# Squares built from the electrons' equations of motion: the π electrons of azete

Azete (C₃H₃N, SMILES C1=CN=C1, with its heavy atoms numbered from the left). Bond lengths in Å: C1–C2 1.33; N–C4 1.27. We keep 4 electrons in 4 atom-centred combinations of RHF/6-31G orbitals, and freeze the other 24. They are 1 = p(C1), 2 = p(C2), 3 = p(N), 4 = p(C4). Only the Coulomb integrals (pp|qq) are kept, and the mean field of the others is included in h.

H = Σ h_pq E_pq + ½ Σ (pq|rs) (E_pq E_rs − δ_qr E_ps), where E_pq = a†_p↑ a_q↑ + a†_p↓ a_q↓. It is defined by these rounded integrals, in units of 10 millihartree, with h_pq = h_qp and (pq|rs) = (qp|rs) = (rs|pq). Any others are zero.
h11 = −126, h22 = −128, h33 = −140, h44 = −129, h12 = −15, h13 = 1, h14 = −11, h23 = −10, h24 = −1, h34 = −16
(11|11) = 62, (11|22) = 33, (11|33) = 23, (11|44) = 30, (22|22) = 63, (22|33) = 30, (22|44) = 24, (33|33) = 73, (33|44) = 35, (44|44) = 63

Proved bounds are rounded outwards, and the gaps between them come from the printed numbers. Means, estimates and other approximate numbers below are rounded one at a time, so a list of them can miss its exact total in the last digit, and one that shows as zero may just be small. The bounds and gains that are used to compare choices come from unrounded coefficients, so a proof with rounded ones can differ from them. Choices that are combined are tuned again together, so their gains do not simply add.

The aim is to bound the lowest energy E of 4 electrons from below, with one pair of squares for each spin orbital. Write a1 = a_1↑, s1↓ = 2 a†_1↓ a_1↓ − 1, z1 = E_11 − 1, T12 = E_12 + E_21 and |A|² = A†A. In these terms,
H = −348 − 9 z1 − 9.5 z2 − 15.5 z3 − 8.5 z4 − 15 T12 + T13 − 11 T14 − 10 T23 − T24 − 16 T34 + 31 z1² + 31.5 z2² + 36.5 z3² + 31.5 z4² + 33 z1 z2 + 23 z1 z3 + 30 z1 z4 + 30 z2 z3 + 24 z2 z4 + 35 z3 z4

## A trial state

For an upper bound use a Gutzwiller state ψ. Start from the determinant with these molecular orbitals, given as unnormalized combinations of orbitals 1 to 4:
two electrons in each of (0, 0, 2, 1) and (13, 20, −1, 1)
Expand it in occupations of the original orbitals, and multiply each term by g_p for every doubly occupied p, with g = (1, 0.4, 0.35, 1).
Summing exactly over its determinants gives, after rounding,
⟨z⟩ ≈ (0.01, −0.02, 0.09, −0.08), with the variances (0.29, 0.29, 0.26, 0.27)
⟨T12⟩ ≈ 1.80, ⟨T13⟩ ≈ −0.10, ⟨T14⟩ ≈ 0.13, ⟨T23⟩ ≈ −0.09, ⟨T24⟩ ≈ 0.11, ⟨T34⟩ ≈ 1.75
and E ≤ −386.77.

## The squares

The commutator [a_p, H] is a sum of hops h_pq a_q, plus a_p times the potential of the other electrons. Take an operator of that form, with adjustable coefficients:
B_p = (φ_p + Δ_p s_p↓) a_p + Σ f_pq a_q, with φ_p = v_p + Σ Λ_pq z_q, and both sums over q ≠ p.
If B_p were exactly [a_p, H − μN], and removing an electron from p and adding one to it each cost a sharp energy w, measured from the chemical potential μ, then w a_p + B_p and w a_p† − B_p† would both annihilate the ground state. Scaling w and B_p together only changes the weight of their squares, so our w needn't be that energy. So let G_p be (|w a_p + B_p|² + |w a_p† − B_p†|²)/4w, plus the same with the spins exchanged. Its terms with six fermion operators cancel, and expanding gives
G_p = w/2 + ½ Σ f_pq (1 − Λ_pq/2w) T_pq + Δ_p (2 z_p² − 1) + (1 + Δ_p/w) φ_p z_p + (Σ f_pq² + Δ_p² + φ_p²)/2w ≥ 0.
We allow an f_pq only where h_pq isn't zero. Then f_pq + f_qp ≈ 2 h_pq would pay for a whole hop, though it is usually best to pay for only part. Each Δ_p takes 2 Δ_p z_p² out of the repulsion, and the constant is least when w² ≈ Σ f_pq² + Δ_p² + v_p². Whatever hopping is left over can still be bounded by filling levels, and whatever repulsion is left over can be dropped, so long as it stays positive.

## Using only each orbital's own repulsion

Begin with every Λ = 0. For charges that add up to zero, the repulsion is at least about 12.1 Σ z², so equal Δ could be at most about 6.1. Tuning all the coefficients numerically, and keeping the best of five attempts after rounding, gives
w1 = 2.9, B1 = (−0.1 + 1.7 s1↓) a1 − 2.2 a2 + 0.2 a3 − 0.8 a4
w2 = 15.8, B2 = (1.2 + 9.8 s2↓) a2 − 11.8 a1 − 3.4 a3 − 1.4 a4
w3 = 5.8, B3 = (−1.1 + 3.6 s3↓) a3 + 0.5 a1 − 1.3 a2 − 4.3 a4
w4 = 15.7, B4 = (2.1 + 9.3 s4↓) a4 − 4.5 a1 − 1.3 a2 − 11.7 a3

Expanded and rounded, without the terms that round to zero, these give
G1 ≈ 1.2 − 0.2 z1 − 1.1 T12 + 0.1 T13 − 0.4 T14 + 3.4 z1²
G2 ≈ 6 + 1.9 z2 − 5.9 T12 − 1.7 T23 − 0.7 T24 + 19.6 z2²
G3 ≈ 2.3 − 1.8 z3 + 0.3 T13 − 0.7 T23 − 2.2 T34 + 7.2 z3²
G4 ≈ 6.5 + 3.3 z4 − 2.3 T14 − 0.7 T24 − 5.9 T34 + 18.6 z4²

What the unrounded G leave is
H − Σ G ≈ −364 − 8.8 z1 − 11.4 z2 − 13.7 z3 − 11.8 z4 − 8 T12 + 0.7 T13 − 8.4 T14 − 7.7 T23 + 0.4 T24 − 8 T34 + 27.6 z1² + 11.9 z2² + 29.3 z3² + 12.9 z4² + 33 z1 z2 + 23 z1 z3 + 30 z1 z4 + 30 z2 z3 + 24 z2 z4 + 35 z3 z4
Exact elimination shows that its quadratic part W(z), before rounding, is nonnegative for charges that add up to zero, so we can drop the square W(z − m), with the tuned centre m = (−0.14, 0.14, −0.03, 0.03), which has the same sum as z. With the unrounded coefficients, that leaves a constant of at least −313.03 and a matrix of terms in the E_pq whose eigenvalues, rounded down, are −28.29, −13.29, −13.28 and 3.78. Filling the lowest gives E ≥ −313.03 − 2·28.29 − 2·13.29 = −396.19.

The lower bound is at most 9.42 below the upper bound. Evaluating each nonnegative part in ψ shows where that slack lies.

| part | slack |
| --- | --- |
| G1 | 0.14 |
| G2 | 1.05 |
| G3 | 0.35 |
| G4 | 0.73 |
| the dropped square W(z − m) | 3.83 |
| the one-electron part, above its minimum | 3.31 |
| rounding of the total and of the rows above | 0.01 |

## Adding the other orbitals' charges

The Δ are limited by the patterns of charges on which W nearly vanishes, and it is smallest on about (−0.5, 1.0, −0.3, −0.2). These squares make each charge fluctuate, but say nothing about how different charges are correlated, so the bound acts as if they fluctuated together in the cheapest way. A term Λ_pq lets G_p limit the covariance of z_p and z_q, so it should help most where the covariance that the bound assumes is furthest from that in ψ. The table has every pair. The last column is the gain from allowing that pair's two Λ (computed, allowing several squares for each orbital, and not proved).

| pair | covariance that the bound assumes | in ψ | gain |
| --- | --- | --- | --- |
| 1–2 | −0.20 | −0.28 | 0.37 |
| 1–3 | 0.19 | 0.00 | 2.16 |
| 1–4 | −0.20 | 0.00 | 1.89 |
| 2–3 | −0.19 | 0.00 | 1.88 |
| 2–4 | 0.19 | 0.00 | 2.09 |
| 3–4 | −0.19 | −0.26 | 0.37 |

A pair can help with others though not alone, so we start from all those in the table, and leave out each in turn, smallest gain first, if 90% of their combined gain remains. With several squares still allowed, all the pairs in the table would together gain about 2.52, and 1–3 and 2–4 alone give 2.33 of that. Tuning again as before, with just one G for each orbital, gives
w1 = 11.5, B1 = (0.1 + 7.2 s1↓ − 2 z3) a1 − 8.2 a2 + 0.8 a3 − 3.7 a4
w2 = 11.1, B2 = (0.6 + 7.3 s2↓ − 1.8 z4) a2 − 7.9 a1 − 2.9 a3 − 0.8 a4
w3 = 14.3, B3 = (−2.6 + 9.3 s3↓ − 2.3 z1) a3 + a1 − 3.7 a2 − 10 a4
w4 = 11.1, B4 = (1.3 + 6.9 s4↓ − 1.9 z2) a4 − 3.6 a1 − 0.8 a2 − 7.8 a3

Expanded and rounded, without the terms that round to zero, these give
G1 ≈ 4.4 + 0.2 z1 − 4.1 T12 + 0.4 T13 − 1.9 T14 + 14.4 z1² + 0.2 z3² − 3.3 z1 z3
G2 ≈ 3.9 + z2 − 0.1 z4 − 4 T12 − 1.5 T23 − 0.4 T24 + 14.6 z2² + 0.1 z4² − 3 z2 z4
G3 ≈ 5.1 + 0.4 z1 − 4.3 z3 + 0.5 T13 − 1.9 T23 − 5 T34 + 0.2 z1² + 18.6 z3² − 3.8 z1 z3
G4 ≈ 4.2 − 0.2 z2 + 2.1 z4 − 1.8 T14 − 0.4 T24 − 3.9 T34 + 0.2 z2² + 13.8 z4² − 3.1 z2 z4

What the unrounded G leave is
H − Σ G ≈ −365.6 − 9.6 z1 − 10.3 z2 − 11.2 z3 − 10.5 z4 − 7 T12 − 7.4 T14 − 6.7 T23 − 0.1 T24 − 7.1 T34 + 16.4 z1² + 16.7 z2² + 17.7 z3² + 17.6 z4² + 33 z1 z2 + 30 z1 z3 + 30 z1 z4 + 30 z2 z3 + 30.1 z2 z4 + 35 z3 z4
Exact elimination shows that its quadratic part W(z), before rounding, is nonnegative for charges that add up to zero, so we can drop the square W(z − m), with the tuned centre m = (0.21, −0.24, 0.32, −0.29), which has the same sum as z. With the unrounded coefficients, that leaves a constant of at least −324.15 and a matrix of terms in the E_pq whose eigenvalues, rounded down, are −24.49, −10.35, −10.32 and 3.65. Filling the lowest gives E ≥ −324.15 − 2·24.49 − 2·10.35 = −393.83.

The lower bound is at most 7.06 below the upper bound. Evaluating each nonnegative part in ψ shows where that slack lies.

| part | slack |
| --- | --- |
| G1 | 0.90 |
| G2 | 1.06 |
| G3 | 1.21 |
| G4 | 0.78 |
| the dropped square W(z − m) | 0.18 |
| the one-electron part, above its minimum | 2.92 |
| rounding of the total and of the rows above | 0.01 |

## Result

So −393.83 ≤ E ≤ −386.77 is proved for this Hamiltonian. The window is 7.06 wide (about 71 millihartree). Diagonalizing in floating point gives E ≈ −387.50, which isn't part of the proof.

# The same method for the π electrons of azete with its N–C4 bond stretched to 1.50 Å

Azete (C₃H₃N, SMILES C1=CN=C1, with its heavy atoms numbered from the left), with its N–C4 bond stretched from 1.27 to 1.50 Å. Bond lengths in Å: C1–C2 1.33. We keep 4 electrons in 4 atom-centred combinations of RHF/6-31G orbitals, and freeze the other 24. They are 1 = p(C1), 2 = p(C2), 3 = p(N), 4 = p(C4). Only the Coulomb integrals (pp|qq) are kept, and the mean field of the others is included in h.

H = Σ h_pq E_pq + ½ Σ (pq|rs) (E_pq E_rs − δ_qr E_ps), where E_pq = a†_p↑ a_q↑ + a†_p↓ a_q↓. It is defined by these rounded integrals, in units of 10 millihartree, with h_pq = h_qp and (pq|rs) = (qp|rs) = (rs|pq). Any others are zero.
h11 = −126, h22 = −127, h33 = −139, h44 = −122, h12 = −15, h13 = 1, h14 = −11, h23 = −10, h24 = −1, h34 = −11
(11|11) = 62, (11|22) = 33, (11|33) = 23, (11|44) = 30, (22|22) = 63, (22|33) = 30, (22|44) = 24, (33|33) = 70, (33|44) = 31, (44|44) = 61

The aim is to bound the lowest energy E of 4 electrons from below, with one pair of squares for each spin orbital. Write a1 = a_1↑, s1↓ = 2 a†_1↓ a_1↓ − 1, z1 = E_11 − 1, T12 = E_12 + E_21 and |A|² = A†A. In these terms,
H = −343 − 9 z1 − 8.5 z2 − 20 z3 − 6.5 z4 − 15 T12 + T13 − 11 T14 − 10 T23 − T24 − 11 T34 + 31 z1² + 31.5 z2² + 35 z3² + 30.5 z4² + 33 z1 z2 + 23 z1 z3 + 30 z1 z4 + 30 z2 z3 + 24 z2 z4 + 31 z3 z4

## A trial state

For an upper bound use a Gutzwiller state ψ. Start from the determinant with these molecular orbitals, given as unnormalized combinations of orbitals 1 to 4:
two electrons in each of (0, 0, 10, 3) and (7, 10, 0, 1)
Expand it in occupations of the original orbitals, and multiply each term by g_p for every doubly occupied p, with g = (1, 0.4, 0.2, 1).
Summing exactly over its determinants gives, after rounding,
⟨z⟩ ≈ (0.05, −0.06, 0.14, −0.13), with the variances (0.29, 0.29, 0.19, 0.20)
⟨T12⟩ ≈ 1.80, ⟨T13⟩ ≈ −0.11, ⟨T14⟩ ≈ 0.17, ⟨T23⟩ ≈ −0.10, ⟨T24⟩ ≈ 0.15, ⟨T34⟩ ≈ 1.52
and E ≤ −373.73.

## Using only each orbital's own repulsion

Begin with every Λ = 0. For charges that add up to zero, the repulsion is at least about 12.4 Σ z², so equal Δ could be at most about 6.2. Tuning all the coefficients numerically, and keeping the best of five attempts after rounding, gives
w1 = 4.6, B1 = (−0.3 + 2.7 s1↓) a1 − 3.2 a2 + 0.5 a3 − 1.9 a4
w2 = 14.9, B2 = (2.2 + 9.3 s2↓) a2 − 10.2 a1 − 5 a3 − 1.8 a4
w3 = 4.7, B3 = (−1.8 + 3.5 s3↓) a3 + 0.5 a1 − 1.6 a2 − 2.6 a4
w4 = 13.3, B4 = (3.6 + 9.5 s4↓) a4 − 5.4 a1 − 1.6 a2 − 7.4 a3

Expanded and rounded, without the terms that round to zero, these give
G1 ≈ 1.9 − 0.5 z1 − 1.6 T12 + 0.3 T13 − T14 + 5.4 z1²
G2 ≈ 5.7 + 3.6 z2 − 5.1 T12 − 2.5 T23 − 0.9 T24 + 18.6 z2²
G3 ≈ 1.5 − 3.1 z3 + 0.3 T13 − 0.8 T23 − 1.3 T34 + 7 z3²
G4 ≈ 4.3 + 6.2 z4 − 2.7 T14 − 0.8 T24 − 3.7 T34 + 19 z4²

What the unrounded G leave is
H − Σ G ≈ −356.4 − 8.5 z1 − 12.1 z2 − 16.9 z3 − 12.7 z4 − 8.3 T12 + 0.5 T13 − 7.4 T14 − 6.7 T23 + 0.7 T24 − 6 T34 + 25.6 z1² + 12.9 z2² + 28 z3² + 11.5 z4² + 33 z1 z2 + 23 z1 z3 + 30 z1 z4 + 30 z2 z3 + 24 z2 z4 + 31 z3 z4
Exact elimination shows that its quadratic part W(z), before rounding, is nonnegative for charges that add up to zero, so we can drop the square W(z − m), with the tuned centre m = (−0.02, 0.02, 0.16, −0.16), which has the same sum as z. With the unrounded coefficients, that leaves a constant of at least −311.16 and a matrix of terms in the E_pq whose eigenvalues, rounded down, are −24.97, −12.15, −12.08 and 3.68. Filling the lowest gives E ≥ −311.16 − 2·24.97 − 2·12.15 = −385.4.

The lower bound is at most 11.67 below the upper bound.

| part | slack |
| --- | --- |
| G1 | 0.44 |
| G2 | 1.79 |
| G3 | 0.63 |
| G4 | 1.40 |
| the dropped square W(z − m) | 3.32 |
| the one-electron part, above its minimum | 4.08 |
| rounding of the total and of the rows above | 0.01 |

## Adding the other orbitals' charges

The Δ are limited by the patterns of charges on which W nearly vanishes, and it is smallest on about (−0.4, −0.3, −0.4, 1.0). The table has every pair. The last column is the gain from allowing that pair's two Λ (computed, allowing several squares for each orbital, and not proved).

| pair | covariance that the bound assumes | in ψ | gain |
| --- | --- | --- | --- |
| 1–2 | −0.19 | −0.28 | 0.62 |
| 1–3 | 0.16 | 0.00 | 1.82 |
| 1–4 | −0.17 | −0.01 | 1.27 |
| 2–3 | −0.15 | 0.00 | 1.26 |
| 2–4 | 0.16 | 0.00 | 1.78 |
| 3–4 | −0.13 | −0.19 | 0.59 |

A pair can help with others though not alone, so we start from all those in the table, and leave out each in turn, smallest gain first, if 90% of their combined gain remains. With several squares still allowed, all the pairs in the table would together gain about 2.13, and 1–3 and 2–4 alone give 1.96 of that. Tuning again as before, with just one G for each orbital, gives
w1 = 12.1, B1 = (7.2 s1↓ − 2.4 z3) a1 − 8.2 a2 + 1.1 a3 − 5.2 a4
w2 = 11.4, B2 = (1.3 + 7.2 s2↓ − 2.2 z4) a2 − 7.7 a1 − 4.1 a3 − 1.2 a4
w3 = 12.6, B3 = (−4.7 + 9.6 s3↓ − 1.6 z1) a3 + 1.1 a1 − 4.5 a2 − 6.6 a4
w4 = 10.1, B4 = (2.5 + 7.3 s4↓ − 1.5 z2) a4 − 4.3 a1 − 1.1 a2 − 5.3 a3

Expanded and rounded, without the terms that round to zero, these give
G1 ≈ 4.9 − 4.1 T12 + 0.6 T13 − 2.6 T14 + 14.4 z1² + 0.2 z3² − 3.8 z1 z3
G2 ≈ 4.2 + 2.1 z2 − 0.3 z4 − 3.9 T12 − 2.1 T23 − 0.7 T24 + 14.4 z2² + 0.2 z4² − 3.6 z2 z4
G3 ≈ 3.8 + 0.6 z1 − 8.3 z3 + 0.6 T13 − 2.3 T23 − 3.3 T34 + 0.1 z1² + 19.2 z3² − 2.8 z1 z3
G4 ≈ 3.1 − 0.4 z2 + 4.3 z4 − 2.2 T14 − 0.6 T24 − 2.7 T34 + 0.1 z2² + 14.6 z4² − 2.6 z2 z4

What the unrounded G leave is
H − Σ G ≈ −359.1 − 9.6 z1 − 10.2 z2 − 11.7 z3 − 10.6 z4 − 7.1 T12 − 0.2 T13 − 6.3 T14 − 5.7 T23 + 0.2 T24 − 5.1 T34 + 16.5 z1² + 17 z2² + 15.6 z3² + 15.7 z4² + 33 z1 z2 + 29.6 z1 z3 + 30 z1 z4 + 30 z2 z3 + 30.2 z2 z4 + 31 z3 z4
Exact elimination shows that its quadratic part W(z), before rounding, is nonnegative for charges that add up to zero, so we can drop the square W(z − m), with the tuned centre m = (−0.07, 0, 0.07, 0), which has the same sum as z. With the unrounded coefficients, that leaves a constant of at least −316.69 and a matrix of terms in the E_pq whose eigenvalues, rounded down, are −22.63, −10.73, −10.73 and 1.67. Filling the lowest gives E ≥ −316.69 − 2·22.63 − 2·10.73 = −383.41.

The lower bound is at most 9.68 below the upper bound.

| part | slack |
| --- | --- |
| G1 | 1.34 |
| G2 | 1.55 |
| G3 | 1.90 |
| G4 | 1.23 |
| the dropped square W(z − m) | 0.22 |
| the one-electron part, above its minimum | 3.43 |
| rounding of the total and of the rows above | 0.01 |

## Result

So −383.41 ≤ E ≤ −373.73 is proved for this Hamiltonian. The window is 9.68 wide (about 97 millihartree). Diagonalizing in floating point gives E ≈ −374.98, which isn't part of the proof.

# The same method for the π electrons of azete with its N–C4 bond stretched to 1.90 Å

Azete (C₃H₃N, SMILES C1=CN=C1, with its heavy atoms numbered from the left), with its N–C4 bond stretched from 1.27 to 1.90 Å. Bond lengths in Å: C2–N 1.28; C1–C4 1.33. We keep 4 electrons in 4 atom-centred combinations of RHF/6-31G orbitals, and freeze the other 24. They are 1 = p(C1), 2 = p(C2), 3 = p(N), 4 = p(C4). Only the Coulomb integrals (pp|qq) are kept, and the mean field of the others is included in h.

H = Σ h_pq E_pq + ½ Σ (pq|rs) (E_pq E_rs − δ_qr E_ps), where E_pq = a†_p↑ a_q↑ + a†_p↓ a_q↓. It is defined by these rounded integrals, in units of 10 millihartree, with h_pq = h_qp and (pq|rs) = (qp|rs) = (rs|pq). Any others are zero.
h11 = −126, h22 = −129, h33 = −135, h44 = −122, h12 = −12, h13 = 1, h14 = −15, h23 = −16, h34 = −5
(11|11) = 63, (11|22) = 31, (11|33) = 23, (11|44) = 33, (22|22) = 63, (22|33) = 35, (22|44) = 23, (33|33) = 73, (33|44) = 26, (44|44) = 62

The aim is to bound the lowest energy E of 4 electrons from below, with one pair of squares for each spin orbital. Write a1 = a_1↑, s1↓ = 2 a†_1↓ a_1↓ − 1, z1 = E_11 − 1, T12 = E_12 + E_21 and |A|² = A†A. In these terms,
H = −341 − 7.5 z1 − 8.5 z2 − 14.5 z3 − 9 z4 − 12 T12 + T13 − 15 T14 − 16 T23 − 5 T34 + 31.5 z1² + 31.5 z2² + 36.5 z3² + 31 z4² + 31 z1 z2 + 23 z1 z3 + 33 z1 z4 + 35 z2 z3 + 23 z2 z4 + 26 z3 z4

## A trial state

For an upper bound use a Gutzwiller state ψ. Start from the determinant with these molecular orbitals, given as unnormalized combinations of orbitals 1 to 4:
two electrons in each of (1, 11, 20, −1) and (12, 2, −1, 20)
Expand it in occupations of the original orbitals, and multiply each term by g_p for every doubly occupied p, with g = (1, 1, 0.35, 0.35).
Summing exactly over its determinants gives, after rounding,
⟨z⟩ ≈ (−0.01, −0.03, 0.04, −0.01), with the variances (0.28, 0.28, 0.26, 0.26)
⟨T12⟩ ≈ 0.36, ⟨T13⟩ ≈ −0.06, ⟨T14⟩ ≈ 1.72, ⟨T23⟩ ≈ 1.72, ⟨T34⟩ ≈ −0.27
and E ≤ −380.78.

## Using only each orbital's own repulsion

Begin with every Λ = 0. For charges that add up to zero, the repulsion is at least about 12.3 Σ z², so equal Δ could be at most about 6.2. Tuning all the coefficients numerically, and keeping the best of five attempts after rounding, gives
w1 = 19.4, B1 = (0.5 + 9.4 s1↓) a1 − 7.1 a2 + 0.9 a3 − 15.4 a4
w2 = 3.4, B2 = (0.3 + 1.6 s2↓) a2 − 1.3 a1 − 2.7 a3
w3 = 20.8, B3 = (−3.2 + 12.5 s3↓) a3 + 0.9 a1 − 16.6 a2
w4 = 3, B4 = (0.1 + 1.8 s4↓) a4 − 2.4 a1

Expanded and rounded, without the terms that round to zero, these give
G1 ≈ 10 + 0.7 z1 − 3.6 T12 + 0.5 T13 − 7.7 T14 + 18.8 z1²
G2 ≈ 1.8 + 0.4 z2 − 0.7 T12 − 1.4 T23 + 3.2 z2²
G3 ≈ 8.5 − 5.1 z3 + 0.5 T13 − 8.3 T23 + 25 z3²
G4 ≈ 1.2 + 0.2 z4 − 1.2 T14 + 3.6 z4²

What the unrounded G leave is
H − Σ G ≈ −362.6 − 8.2 z1 − 8.9 z2 − 9.4 z3 − 9.2 z4 − 7.8 T12 + 0.1 T13 − 6.1 T14 − 6.4 T23 − 5 T34 + 12.7 z1² + 28.3 z2² + 11.5 z3² + 27.4 z4² + 31 z1 z2 + 23 z1 z3 + 33 z1 z4 + 35 z2 z3 + 23 z2 z4 + 26 z3 z4
Exact elimination shows that its quadratic part W(z), before rounding, is nonnegative for charges that add up to zero, so we can drop the square W(z − m), with the tuned centre m = (−0.11, 0.1, −0.08, 0.09), which has the same sum as z. With the unrounded coefficients, that leaves a constant of at least −332.81 and a matrix of terms in the E_pq whose eigenvalues, rounded down, are −20.13, −7.58, −7.55 and 5.46. Filling the lowest gives E ≥ −332.81 − 2·20.13 − 2·7.58 = −388.23.

The lower bound is at most 7.45 below the upper bound.

| part | slack |
| --- | --- |
| G1 | 0.61 |
| G2 | 0.12 |
| G3 | 0.54 |
| G4 | 0.07 |
| the dropped square W(z − m) | 3.40 |
| the one-electron part, above its minimum | 2.72 |
| rounding of the total and of the rows above | −0.01 |

## Adding the other orbitals' charges

The Δ are limited by the patterns of charges on which W nearly vanishes, and it is smallest on about (−0.3, −0.5, 1.0, −0.2). The table has every pair. The last column is the gain from allowing that pair's two Λ (computed, allowing several squares for each orbital, and not proved).

| pair | covariance that the bound assumes | in ψ | gain |
| --- | --- | --- | --- |
| 1–2 | −0.26 | −0.02 | 2.04 |
| 1–3 | 0.22 | 0.00 | 2.14 |
| 1–4 | −0.22 | −0.25 | 0.39 |
| 2–3 | −0.23 | −0.25 | 0.37 |
| 2–4 | 0.22 | 0.00 | 2.10 |
| 3–4 | −0.19 | 0.00 | 1.89 |

A pair can help with others though not alone, so we start from all those in the table, and leave out each in turn, smallest gain first, if 90% of their combined gain remains. With several squares still allowed, all the pairs in the table would together gain about 2.53, and 1–2 and 1–3 alone give 2.49 of that. Tuning again as before, with just one G for each orbital, gives
w1 = 23.6, B1 = (0.2 + 13.7 s1↓ + 17.5 z2 + 14.4 z3) a1 − 6 a2 + 0.9 a3 − 17.6 a4
w2 = 15.2, B2 = (1.3 + 8.1 s2↓ + 1.8 z1) a2 − 5.8 a1 − 11.3 a3
w3 = 12.1, B3 = (−2.1 + 8 s3↓ − 2.3 z1) a3 + 0.8 a1 − 9 a2 − 0.7 a4
w4 = 1, B4 = (0.7 s4↓) a4 − 0.7 a1 − 0.1 a3

Expanded and rounded, without the terms that round to zero, these give
G1 ≈ 9.4 + 0.3 z1 + 0.1 z2 + 0.1 z3 − 1.9 T12 + 0.3 T13 − 8.8 T14 + 27.4 z1² + 6.5 z2² + 4.4 z3² + 27.7 z1 z2 + 22.8 z1 z3 + 10.7 z2 z3
G2 ≈ 7 + 0.2 z1 + 2 z2 − 2.7 T12 − 5.7 T23 + 0.1 z1² + 16.2 z2² + 2.8 z1 z2
G3 ≈ 4.3 + 0.4 z1 − 3.5 z3 + 0.4 T13 − 4.5 T23 − 0.4 T34 + 0.2 z1² + 16 z3² − 3.8 z1 z3
G4 ≈ 0.3 − 0.4 T14 − 0.1 T34 + 1.4 z4²

What the unrounded G leave is
H − Σ G ≈ −362 − 8.4 z1 − 10.6 z2 − 11.1 z3 − 9 z4 − 7.4 T12 + 0.2 T13 − 5.9 T14 − 5.9 T23 − 4.6 T34 + 3.8 z1² + 8.8 z2² + 16.1 z3² + 29.6 z4² + 0.6 z1 z2 + 4.1 z1 z3 + 33 z1 z4 + 24.3 z2 z3 + 23 z2 z4 + 26 z3 z4
Exact elimination shows that its quadratic part W(z), before rounding, is nonnegative for charges that add up to zero, so we can drop the square W(z − m), with the tuned centre m = (0.01, −0.08, 0.12, −0.05), which has the same sum as z. With the unrounded coefficients, that leaves a constant of at least −321.46 and a matrix of terms in the E_pq whose eigenvalues, rounded down, are −21.99, −10.36, −10.31 and 2.04. Filling the lowest gives E ≥ −321.46 − 2·21.99 − 2·10.36 = −386.16.

The lower bound is at most 5.38 below the upper bound.

| part | slack |
| --- | --- |
| G1 | 0.68 |
| G2 | 0.70 |
| G3 | 0.70 |
| G4 | 0.07 |
| the dropped square W(z − m) | 0.73 |
| the one-electron part, above its minimum | 2.51 |
| rounding of the total and of the rows above | −0.01 |

## Result

So −386.16 ≤ E ≤ −380.78 is proved for this Hamiltonian. The window is 5.38 wide (about 54 millihartree). Diagonalizing in floating point gives E ≈ −381.06, which isn't part of the proof.